⁶¹Zn in the f7/2–p3/2 shell model with a quadrupole force, spin 1/2

⁶¹Zn is modelled as ten protons and eleven neutrons outside an inert ⁴⁰Ca core, in the finite basis of the orbits 0f7/2 and 1p3/2 at ε = 0 and 2.1 MeV. They interact only through the force −0.06 MeV·(r₁r₂/b²)² P₂(cos θ₁₂) between distinct nucleons, for oscillator orbitals of length b. Bound E, the lowest of the 6 levels with spin I = 1/2.

After allowing for any numerical error, bounds are rounded outwards (lower ones down, upper ones up). Gaps come from the printed numbers, and each set of other percentages is rounded to sum to 100%, counting any unlisted rest.

Diagonal elements of the interaction V, in MeV:
f7/2–f7/2, J = 0…7: −0.289, −0.234, −0.135, −0.014, 0.096, 0.152, 0.096, −0.135
f7/2–p3/2, J = 2…5: −0.167, 0.027, 0.243, −0.297 (T = 0) and −0.180, 0.089, 0.058, 0.135 (T = 1)
p3/2–p3/2, J = 0…3: −0.243, −0.049, 0.146, −0.049
Between J = 0 pairs in f7/2, p3/2, V ≈ [−0.289, −0.305; −0.305, −0.243].

Average over all determinants of protons (f7/2)⁸ (p3/2)², neutrons (f7/2)⁸ (p3/2)³. Pair counts times means of the unrounded V, isospin 0 then 1, are 36·(−0.0321) + 84·0.0413 for f7/2–f7/2, 20·(−0.0540) + 60·0.0540 for f7/2–p3/2 and 3.75·(−0.0486) + 6.25·0.0810 for p3/2–p3/2. With Σε = 10.5, this centroid, taken without regard to spin, is 15.30.

H is the sum over 210 pairs of V + (ε₁ + ε₂)/20, whose lowest eigenvalues, with their (J, T), are at least −0.493 (0, 1), −0.370 (1, 0), −0.323 (5, 0) and −0.319 (2, 1). So E ≥ 210·(−0.493) ≥ −103.53. By Sasaki's bound one pair state holds at most (21 − 1)/2 = 10 pairs, so filling the multiplets gives E ≥ 30·(−0.493) + 30·(−0.370) + 110·(−0.323) + 40·(−0.319) ≥ −74.18.

Minimizing ⟨H⟩ over two-body density matrices that obey necessary conditions gives a lower bound. Coupled to good angular momentum, the matrix has 30 entries, with ⟨I²⟩ = 3/4 and ⟨T²⟩ ≥ 3/4. D, Q and G require ⟨O†O⟩ ≥ 0 for O = aa, a†a† and a†a, and T1 and T2 require ⟨O†O + OO†⟩ ≥ 0 for a†a†a† and a†a†a, in blocks labelled by the rank and isospin of O. Where a row's optimum clearly violates a block not yet imposed, one is named.
conditions | blocks, largest size | E ≥ | gap | violated eigenvalue | time
D | 12, 3 | −57.05 | 12645% | G(1, 0): −19 | 20 ms
DQ | 24, 3 | 14.54 | 129% | G(3, 0): −0.10 | 30 ms
DG | 28, 4 | 13.77 | 264% | Q(2, 1): −0.064 | 50 ms
DQG | 40, 4 | 14.64 | 112% | – | 50 ms
+T1 | 58, 12 | 14.64 | 112% | – | 0.1 s
+T2 | 79, 34 | 14.65 | 110% | – | 0.3 s
From above, diagonalization (90 states, 0.2 s) gives 15.28. So 14.65 ≤ E ≤ 15.28 MeV, with the lower bound from the +T2 row, whose own certificate isn't printed. Gaps to that upper bound are shares of 0.572 MeV, the depth of V's lowest eigenvalue.

In the trial state, the DQG certificate's squares make up its gap of 0.64 MeV (G 61%, Q 39%). Of its 16 G blocks, this matters most. Listed, from unrounded values, are the lowest eigenvalue at the DQ optimum, the MeV lost if the block is dropped, its squares' value in the trial state, and the main transitions in its leading square.
block | eigenvalue | loss | value | transitions
(3, 0) | −0.10 | 0.093 | 0.36 | 79% p3/2→f7/2, 17% f7/2→f7/2

The orbits' occupations (uncertified), and the number of pairs in the fullest J = 0 isotriplet:
optimum | f7/2 | p3/2 | pairs
DQ | 15.94 | 5.06 | 3.14
DQG | 15.95 | 5.05 | 3.03
+T1 | 15.95 | 5.05 | 3.03
+T2 | 15.96 | 5.04 | 3.03
diagonalization | 15.95 | 5.05 | 2.98

With ⟨H⟩ ≤ 15.28 added, the last rung proves that the lowest state has, on average, 15.47 to 16.00 nucleons in f7/2 and 4.99 to 5.53 in p3/2.